Two bosons in a row of four wells, in one dimension

Two bosons (ħ = m = 1) move in the continuum on the whole line, in the potential v(x) = −2 exp(−(x + 4.5)²) − 2 exp(−(x + 1.5)²) − 2 exp(−(x − 1.5)²) − 2 exp(−(x − 4.5)²). They have the Gaussian repulsion w(r) = 0.5 exp(−r²). E is the lowest level, and E′ the second level.

Bounds, including those on v, orbital energies and Onsager's cost, are rounded outwards (lower ones down, upper ones up). Tabulated gaps come from the printed numbers.

Cutting the line at ±10 with Neumann conditions can only lower E, and v ≥ −0.001 outside. With one or two particles out there, their repulsion dropped and the rest bounded as below, the energy is at least −1.299 − 0.001 = −1.300 or −2 × 0.001 = −0.002. So a lower bound for |x| < 10 holds on the whole line, up to −1.300.

Inside the cuts, orbitals 1 to 4 have energies of at least −1.2981, −1.2428, −1.1654, −1.0933. Dropping w gives E ≥ −2 × 1.2981 = −2.5962.

Onsager: w is positive definite, so the two particles with countercharges 0.3, 0.4, 0.4 and 0.3 at −4.5, −1.5, 1.5 and 4.5 have energy ≥ 0, self-terms included. In place of their repulsion, v gains 0.3w(|x + 4.5|) + 0.4w(|x + 1.5|) + 0.4w(|x − 1.5|) + 0.3w(|x − 4.5|), at a cost of ½(2 + 0.3² + 0.4² + 0.4² + 0.3²)w(0) + 0.4w(3) + 0.24w(6) + 0.09w(9) ≤ 0.626. The new levels inside the cuts give E ≥ −2 × 1.165 − 0.626 = −2.956, worse than dropping w.

A preliminary trial state gives E ≤ −2.55. Bazley's inequality w ≥ P[P(w + c)⁻¹P]⁻¹P − c holds for any projection P and shift c > 0. If P keeps the orbital products with energy under the cutoff −2.55 + c, all others stay at or above −2.55, and a finite matrix gives the bound. For the orbitals (1,1) alone, ⟨w⟩ ≈ 0.100 would become 1/7.587 − 0.1 ≈ 0.032 at c = 0.1. The cutoff −2.45 keeps (1,1), (1,2), (1,3) and (2,2), where 1/(w + 0.1) ≈ [[7.587, 0, −1.122, −1.466], [0, 6.939, 0, 0], [−1.122, 0, 7.288, 0.919], [−1.466, 0, 0.919, 7.888]]. From unrounded entries and orbital energies, H becomes [[−2.557, 0, 0.018, 0.024], [0, −2.497, 0, 0], [0.018, 0, −2.422, −0.013], [0.024, 0, −0.013, −2.453]], which gives −2.566. The best trial state's main configurations in the first eight orbitals have these uncertified weights.
orbitals | energy | in that matrix's lowest state | in the best trial state
(1,1) | −2 × 1.2981 = −2.5962 | 0.9306 | 0.8070
(2,2) | −2 × 1.2428 = −2.4856 | 0.0486 | 0.1183
(1,3) | −1.2981 − 1.1654 = −2.4635 | 0.0207 | 0.0510
(3,3) | −2 × 1.1654 = −2.3308 | left out | 0.0084
(2,4) | −1.2428 − 1.0933 = −2.3361 | left out | 0.0081
(4,4) | −2 × 1.0933 = −2.1866 | left out | 0.0069
all others | – | 0.0001 | 0.0003

Rayleigh–Ritz with walls at ±10 gives upper bounds, and gaps are relative to w's effect, 0.0439.
c | cutoff | Neumann states | lower | upper | gap | time
0.1 | −2.45 | 4 | −2.566 | −2.544 | 50% | 60 ms
1 | −1.55 | 10 | −2.5530 | −2.5518 | 2.7% | 80 ms
1.5 | −1.05 | 26 | −2.55263 | −2.55195 | 1.5% | 90 ms
3 | 0.45 | 68 | −2.55238 | −2.55224 | 0.32% | 0.10 s
10 | 7.45 | 304 | −2.5523441 | −2.5523424 | 0.0039% | 0.26 s
Neumann cuts at ±5 give −2.994 inside but only −3.116 outside, and walls there give −2.467. Neumann cuts at ±7 give −2.555 inside and −1.303 outside, and walls there give −2.550. Altogether −2.5523441 ≤ E ≤ −2.5523424. Even without w, the enclosures of the orbital energies would leave a gap of 5.4×10⁻⁷.

The same method encloses the other states.
state | bound without w (inside the cuts) | main orbitals and weight | lower | upper | minus E
second level | −2.5409 | (1,2), 79% | −2.4803648 | −2.4803624 | [0.0719776, 0.0719817]
third level | −2.4856 | (2,2), 66% | −2.4320540 | −2.4320512 | [0.1202884, 0.1202929]

Other repulsions give:
w | E | E′ − E
0.05 exp(−r²) | [−2.58700, −2.58699] | [0.05802, 0.05804]
0.125 exp(−r²) | [−2.57641, −2.57640] | [0.06169, 0.06171]
0.25 exp(−r²) | [−2.56460, −2.56459] | [0.06640, 0.06642]
0.75 exp(−r²) | [−2.54628, −2.54627] | [0.07498, 0.07500]